Casimir bounds for V₁₂ as a 12-site fragment of the body-centred cubic lattice

All 12 sites are V⁴⁺ (s = 1/2). H = Σ J Sᵢ·Sⱼ over 17 bonds (model values, cm⁻¹):
J = 120 on 1–2, 1–3, 2–4, 2–5, 2–6, 3–5, 3–6, 3–8, 4–9, 5–9, 5–10, 6–9, 7–10, 8–10, 9–12, 10–11, 10–12
Bound E₀, the lowest of its 4096 energies, by splitting H into solvable pieces.

Bounds are rounded outwards (lower ones down, upper ones up). Gaps, the slack and its shares come from the printed numbers.

If H is a sum of pieces, E₀ is at least the sum of their lowest eigenvalues. S(A) sums the spins on the sites A, so S(A)² = Σ s(s+1) + 2Σ Sᵢ·Sⱼ. Two such spins of sizes a and b, coupled to c (written a ⊗ b → c), have S(A)·S(B) = [c(c+1) − a(a+1) − b(b+1)]/2. Images are under the 4 symmetries generated by (1 4)(3 9)(8 12) and (7 11).

Minimizing each bond, E₀ ≥ −17×120×(1/2)×(1/2 + 1) = −1530. That would need S₁₀·S(5,7,8,11,12) = −5×0.75 = −3.75, below its minimum −1.75.

A star is a site with some of its neighbours. A linear program shares the couplings among stars:
  120 S₁₀·S(5,7,8,11,12) ≥ −120×(1/2)×(5/2 + 1) = −210
  120 S₂·S(1,4,5,6) ≥ −120×(1/2)×(2 + 1) = −180
  120 S₃·S(1,5,6,8) ≥ −120×(1/2)×(2 + 1) = −180; likewise S₉·S(4,5,6,12)
So E₀ ≥ −210 − 180 − 2×180 = −750. Bicliques such as S(2,3)·S(1,5,6) gain nothing.

Any state's mean energy bounds E₀ from above. A collinear state with 2, 3, 9, 10 down satisfies every bond and gives −17×30 = −510. In a coupled state Sᵢ acts as gᵢS(A) (projection theorem), with g = 1 at first. Joining A to B adds the energy K times the product S(A)·S(B), where K = Σ J gᵢgⱼ over the bonds between them:
  Align S(1,5,6,8) to 2: g = 1/4.
  Align S(7,11) to 1: g = 1/2.
  S(1,5,6,8) with S₃, 2 ⊗ 1/2 → 3/2: product (3.75 − 6 − 0.75)/2 = −1.5, K = 4×120×(1/4) = 120, energy −180; g scales by (6 − 1.5)/3.75 = 6/5 and −1/5.
  S(1,3,5,6,8) with S₄, 3/2 ⊗ 1/2 → 2: product (6 − 3.75 − 0.75)/2 = 0.75, K = 0, energy 0; g scales by (3.75 + 0.75)/6 = 3/4 and 1/4.
  S(1,3,4,5,6,8) with S₂, 2 ⊗ 1/2 → 3/2: product (3.75 − 6 − 0.75)/2 = −1.5, K = 3×120×(9/40) + 120×(1/4) = 111, energy −166.5; g scales by (6 − 1.5)/3.75 = 6/5 and −1/5.
  S(1…6,8) with S₁₂, 3/2 ⊗ 1/2 → 2: product (6 − 3.75 − 0.75)/2 = 0.75, K = 0, energy 0; g scales by (3.75 + 0.75)/6 = 3/4 and 1/4.
  S(1…6,8,12) with S₉, 2 ⊗ 1/2 → 3/2: product (3.75 − 6 − 0.75)/2 = −1.5, K = 120×(9/40) + 2×120×(81/400) + 120×(1/4) = 105.6, energy −158.4; g scales by (6 − 1.5)/3.75 = 6/5 and −1/5.
  S(1…6,8,9,12) with S(7,11), 3/2 ⊗ 1 → 5/2: product (8.75 − 3.75 − 2)/2 = 1.5, K = 0, energy 0; g scales by (3.75 + 1.5)/8.75 = 3/5 and 2/5.
  S(1…9,11,12) with S₁₀, 5/2 ⊗ 1/2 → 2: product (6 − 8.75 − 0.75)/2 = −1.75, K = 2×120×(729/5000) + 2×120×(1/5) + 120×(9/50) = 104.592, energy −183.036.
So E₀ ≤ −180 − 166.5 − 158.4 − 183.036 = −687.936, with S = 2.

method | certified E₀ | relative gap to −725.00
17 bonds | ≥ −1530.00 | 111%
+ 78 stars | ≥ −750.00 | 3.4%
+ 12 bicliques | ≥ −750.00 | 3.4%
+ mixtures of S(A)², S(B)², S(A)·S(B) on pairs, ≤ 6 connected sites, stars or bicliques (0.7 s) | ≥ −750.00 | 3.4%
SDP, ⟨O†O⟩ ≥ 0 for O linear in the spins (35 moments, <0.1 s) | ≥ −1530.01 | 111%
SDP, O quadratic (611 moments, 0.5 s) | ≥ −729.24 | 0.58%
collinear | ≤ −510.00 | 30%
coupled | ≤ −687.93 | 5.1%
diagonalization (blocks ≤ 297, <0.1 s) | −725.01 to −725.00 | 0

Uncertified ⟨Sᵢ·Sⱼ⟩, averaged over images, in the ground state (coupled state in brackets): −0.383 (−0.356) on 1–2, −0.393 (−0.356) on 1–3, −0.332 (−0.338) on 2–5, −0.364 (−0.338) on 2–6, −0.336 (−0.339) on 3–5, −0.353 (−0.339) on 3–6, −0.365 (−0.375) on 3–8, −0.284 (−0.255) on 5–10, −0.364 (−0.350) on 7–10, −0.337 (−0.285) on 8–10. The last split's slack, −725 + 750 = 25, divides among its pieces by how far their means in that state (from unrounded correlations) exceed their minima:
piece | mean | minimum | share with images
120 S₃·S(1,5,6,8) | −173.7 | −180 | 50%
120 S₁₀·S(5,7,8,11,12) | −202.3 | −210 | 31%
120 S₂·S(1,4,5,6) | −175.3 | −180 | 19%

Diagonalization finds S = 2 for the ground state. It puts other total spins, led by 1, above −679.00, so at least 46 cm⁻¹ higher.